The best order of 9 unequal ions in a linear harmonic trap

9 classical particles move on the x axis: 3 of kind A (charge q = 1, trap energy 0.5x² − 0.1x), 4 of kind B (charge q = 1, trap energy 0.5x² − 0.5x) and 2 of kind C (charge q = 2, trap energy x²). A pair at distance r adds qq′/r. Find the order in the ground state, and enclose its energy E₀.

Bounds, including the cost of other orders, are rounded outwards (lower ones down, upper ones up), and the closest rival's energy down and its slack up. Percentages come from the printed bounds.

In a fixed order each pair energy is convex in x′ − x, so it lies above its tangent at trial positions, a constant force qq′/r². The particles then decouple. With G the net force on one from the others and the linear term, minimizing kx²/2 − Gx, where k = q, gives E ≥ E_trial − Σ (kx − G)²/(2k) for that whole order. Take AACCABBBB at −2.774, −1.982, −1.12, −0.142, 0.63, 1.245, 1.864, 2.529, 3.312. For each later particle, a row gives the distance, the pair energy and the force on that particle.
A₁ | 0.792, 1.262626, 1.59423 | 1.654, 1.20919, 0.73107 | 2.632, 0.759878, 0.28871 | 3.404, 0.293772, 0.0863 | 4.019, 0.248818, 0.06191 | 4.638, 0.21561, 0.04649 | 5.303, 0.188573, 0.03556 | 6.086, 0.164312, 0.027
A₂ | 0.862, 2.320186, 2.69163 | 1.84, 1.086957, 0.59074 | 2.612, 0.382848, 0.14657 | 3.227, 0.309885, 0.09603 | 3.846, 0.26001, 0.06761 | 4.511, 0.22168, 0.04914 | 5.294, 0.188893, 0.03568
C₃ | 0.978, 4.08998, 4.18198 | 1.75, 1.142857, 0.65306 | 2.365, 0.845666, 0.35758 | 2.984, 0.670241, 0.22461 | 3.649, 0.548095, 0.1502 | 4.432, 0.451264, 0.10182
C₄ | 0.772, 2.590674, 3.35579 | 1.387, 1.441961, 1.03963 | 2.006, 0.997009, 0.49701 | 2.671, 0.748783, 0.28034 | 3.454, 0.579039, 0.16764
A₅ | 0.615, 1.626016, 2.64393 | 1.234, 0.810373, 0.6567 | 1.899, 0.526593, 0.2773 | 2.682, 0.372856, 0.13902
B₆ | 0.619, 1.615509, 2.60987 | 1.284, 0.778816, 0.60655 | 2.067, 0.483793, 0.23406
B₇ | 0.665, 1.503759, 2.26129 | 1.448, 0.690608, 0.47694
B₈ | 0.783, 1.277139, 1.63108
particle | G | kx | slack
A₁ | −2.77127 | −2.774 | 3.7×10⁻⁶
A₂ | −1.98317 | −1.982 | 6.8×10⁻⁷
C₃ | −2.24655 | −2.24 | 1.1×10⁻⁵
C₄ | −0.27898 | −0.284 | 6.3×10⁻⁶
A₅ | 0.62477 | 0.63 | 1.4×10⁻⁵
B₆ | 1.2486 | 1.245 | 6.5×10⁻⁶
B₇ | 1.86406 | 1.864 | 1.8×10⁻⁹
B₈ | 2.5293 | 2.529 | 4.5×10⁻⁸
B₉ | 3.31324 | 3.312 | 7.7×10⁻⁷
The rows' pair energies sum to 4.342779 + 4.770459 + 7.748103 + 6.357466 + 3.335838 + 2.878118 + 2.194367 + 1.277139, and the trap adds 14.417167. The minimum for AACCABBBB is therefore in [47.32139, 47.32144].

trial for AACCABBBB | lower | upper | gap/E₀
equal spacing 0.8 from −2.8, matched to the equilibrium | 41.4 | 48.3 | 15%
equilibrium rounded to 0.1 | 45.3 | 47.5 | 4.6%
equilibrium rounded to 0.01 | 47.302 | 47.323 | 0.044%
equilibrium rounded to 0.001 | 47.321394 | 47.321437 | 9.1×10⁻⁵%

The closest rival, ACCAABBBB, taken at −2.718, −1.705, −0.681, 0.085, 0.671, 1.273, 1.886, 2.547, 3.328, has the unbalanced forces −0.0007, −0.0044, 0.0123, −0.0139, 0.014, −0.0071, −0.003, 0.0062, −0.0034, so it can't go below its energy less its slack, 47.3479 − 0.0003 = 47.3476. Certifying all 1260 orders at their equilibria, in interval arithmetic, took 3.7 s. The table has the lowest 14 and the highest two.
rank | order | spacings | E, at least
1 | AACCABBBB | 0.79, 0.86, 0.98, 0.77, 0.62, 0.62, 0.67, 0.78 | 47.321433
2 | ACCAABBBB | 1.01, 1.02, 0.77, 0.59, 0.60, 0.61, 0.66, 0.78 | 47.3479
3 | ACACABBBB | 1.01, 0.83, 0.78, 0.76, 0.61, 0.62, 0.66, 0.78 | 47.3649
4 | AACACBBBB | 0.79, 0.86, 0.79, 0.76, 0.80, 0.63, 0.67, 0.79 | 47.4070
5 | AAACCBBBB | 0.78, 0.67, 0.79, 0.96, 0.81, 0.63, 0.67, 0.79 | 47.450
6 | ACAACBBBB | 1.00, 0.81, 0.60, 0.75, 0.80, 0.63, 0.67, 0.79 | 47.482
7 | CACAABBBB | 0.91, 0.81, 0.76, 0.58, 0.60, 0.61, 0.66, 0.78 | 47.528
8 | AACCBABBB | 0.79, 0.86, 0.98, 0.78, 0.59, 0.63, 0.67, 0.78 | 47.561
9 | CAACABBBB | 0.89, 0.63, 0.76, 0.76, 0.61, 0.62, 0.66, 0.78 | 47.576
10 | CCAAABBBB | 1.12, 0.78, 0.58, 0.57, 0.60, 0.61, 0.66, 0.78 | 47.577
11 | ACCABABBB | 1.01, 1.03, 0.77, 0.59, 0.57, 0.62, 0.66, 0.78 | 47.582
12 | ACACBABBB | 1.01, 0.83, 0.78, 0.77, 0.58, 0.62, 0.67, 0.78 | 47.604
13 | CAAACBBBB | 0.89, 0.62, 0.59, 0.75, 0.79, 0.63, 0.67, 0.78 | 47.704
14 | CACABABBB | 0.91, 0.81, 0.76, 0.59, 0.57, 0.62, 0.66, 0.78 | 47.762
1259 | BBBABAACC | 0.74, 0.61, 0.55, 0.55, 0.52, 0.54, 0.72, 1.07 | 55.25
1260 | BBBBAAACC | 0.74, 0.62, 0.56, 0.52, 0.53, 0.54, 0.73, 1.07 | 55.46
The first equilibrium's energy is at most 47.321434. So 47.321433 ≤ E₀ ≤ 47.321434, and the ground state is AACCABBBB. Any other order costs at least 0.026 more, about 0.055% of E₀.